A donor in a square quantum well in a strong magnetic field

A unit charge sits at the origin, and the electron is kept to −0.125 < z < 0.375 by hard walls, with no image forces. In effective atomic units the nonrelativistic electron has H = ½(p + A)² − 100 − 1/r, with A = 100(−y, x, 0), so B = 200, and the lowest Landau level is at 0. In the 3D continuum, enclose E, the lowest level with L_z = −3.

Bounds, including those on constants and percentages, are rounded outwards (lower ones down, upper ones up), as are the least and greatest depths. Gaps and percentages come from the printed numbers.

Binding is measured from the empty well's lowest level, 2π² ≈ 19.73921.

The Landau level n costs 200n. Let Vₙ(z) be the attraction's element between levels 0 and n. A unit charge at the origin has V₀ = 10·[(15 − 18ζ² + 12ζ⁴ − 8ζ⁶)g + 30ζ − 16ζ³ + 8ζ⁵]/48, with ζ = 10·|z| and g = √π exp(ζ²) erfc ζ. That peaks at (5/16)√(100π) ≤ 5.54, where (Vₙ/V₀)² = 1/16, 9/640 and 5/1024 for n = 1, 2, 3, and falls as 1/|z| − 0.02/|z|³. On n ≥ 1, a computed matrix norm gives 1/r ≤ 0.43n√B, so the attraction and E use at most 0.43/√200 + 19.740/200 ≤ 0.13 of those levels' cost. Completing the square on them puts E between the lowest levels of the 1D wells V₀ and
  W = V₀ + Y/0.87,  Y = Σ Vₙχₙ over all n ≥ 1.
Freezing z gives χₙ = Vₙ/(200n), and Schur's test allows the smoothed χₙ = (200n + ½p_z²)⁻¹Vₙ, taken on the whole line. The table's Y is summed from unrounded Vₙ.
z | axial attraction | V₀ | V₁ | V₂ | frozen Y | smoothed Y
0 | ∞ | 5.54 | 1.38 | 0.66 | 0.011 | 0.0095
0.05 | 20.0 | 5.29 | 1.21 | 0.53 | 0.0082 | 0.0074
0.1 | 10.0 | 4.74 | 0.885 | 0.32 | 0.0042 | 0.0042
0.2 | 5.00 | 3.61 | 0.412 | 0.096 | 8.7e-4 | 9.8e-4

The nodes of u″ = −q²u, q² = 2(depth + ε), count the levels below ε. Take ε = 15.22 with the frozen W's greatest depth in each step, and ε = 15.5 with V₀'s least. Start from u(−0.125) = 0, and carry q and u′/u unrounded.
z | greatest | q | final u′/u | least | q | final u′/u
−0.125 to −0.05 | 5.31 | 6.41 | 12.3 | 4.43 | 6.31 | 12.3
−0.05 to 0.01 | 5.56 | 6.45 | 5.44 | 5.28 | 6.45 | 5.45
0.01 to 0.04 | 5.55 | 6.45 | 3.59 | 5.37 | 6.46 | 3.59
0.04 to 0.06 | 5.39 | 6.42 | 2.57 | 5.19 | 6.43 | 2.57
0.06 to 0.08 | 5.21 | 6.39 | 1.66 | 4.97 | 6.40 | 1.66
0.08 to 0.1 | 4.99 | 6.36 | 0.823 | 4.73 | 6.36 | 0.821
0.1 to 0.12 | 4.75 | 6.32 | 0.0198 | 4.49 | 6.32 | 0.0168
0.12 to 0.14 | 4.51 | 6.28 | −0.773 | 4.25 | 6.28 | −0.777
0.14 to 0.16 | 4.27 | 6.24 | −1.58 | 4.03 | 6.25 | −1.59
0.16 to 0.18 | 4.05 | 6.21 | −2.43 | 3.81 | 6.21 | −2.44
0.18 to 0.2 | 3.83 | 6.17 | −3.36 | 3.6 | 6.18 | −3.38
0.2 to 0.22 | 3.62 | 6.14 | −4.42 | 3.42 | 6.15 | −4.44
0.22 to 0.25 | 3.43 | 6.11 | −6.41 | 3.16 | 6.11 | −6.44
0.25 to 0.28 | 3.18 | 6.07 | −9.35 | 2.93 | 6.07 | −9.39
0.28 to 0.375 | 2.94 | 6.03 | −34400 | 2.36 | 5.98 | 7860 (after a node)
With 0 and 1 nodes, 15.22 ≤ E ≤ 15.5.

With fine steps, and χ₁ to χ_N smoothed and used in the trial f(z)(|0⟩ + Σχₙ|n⟩):
N | lower | upper | gap/binding | seconds
0 | 15.3361 | 15.3412 | 0.12% | 0.1
1 | 15.3364 | 15.3379 | 0.034% | 0.1
3 | 15.3364 | 15.3376 | 0.027% | 0.1
10 | 15.3364 | 15.3376 | 0.027% | 0.1
Relative gaps use the electron's binding energy at the best upper bound, 4.40161. The adiabatic approximation, which keeps V₀ alone, has its level between 15.3410 and 15.3412. So the fine steps account for a gap of at most 0.0046%, and that approximation misses between 0.077% and 0.11% of the binding.

The adiabatic state has ⟨V₀⟩ ≈ 4.41, ⟨z⟩ ≈ 0.12 and √⟨z²⟩ ≈ 0.152 (uncertified), and rms distance from the axis √(8/200) ≈ 0.200.

Varying the lower wall's z at fixed width:
lower wall's z | lower | upper
0 | 16.44432 | 16.44493
−0.0625 | 15.89233 | 15.89319
−0.125 | 15.3364 | 15.3376
−0.1875 | 14.9146 | 14.9159
−0.25 | 14.7567 | 14.7580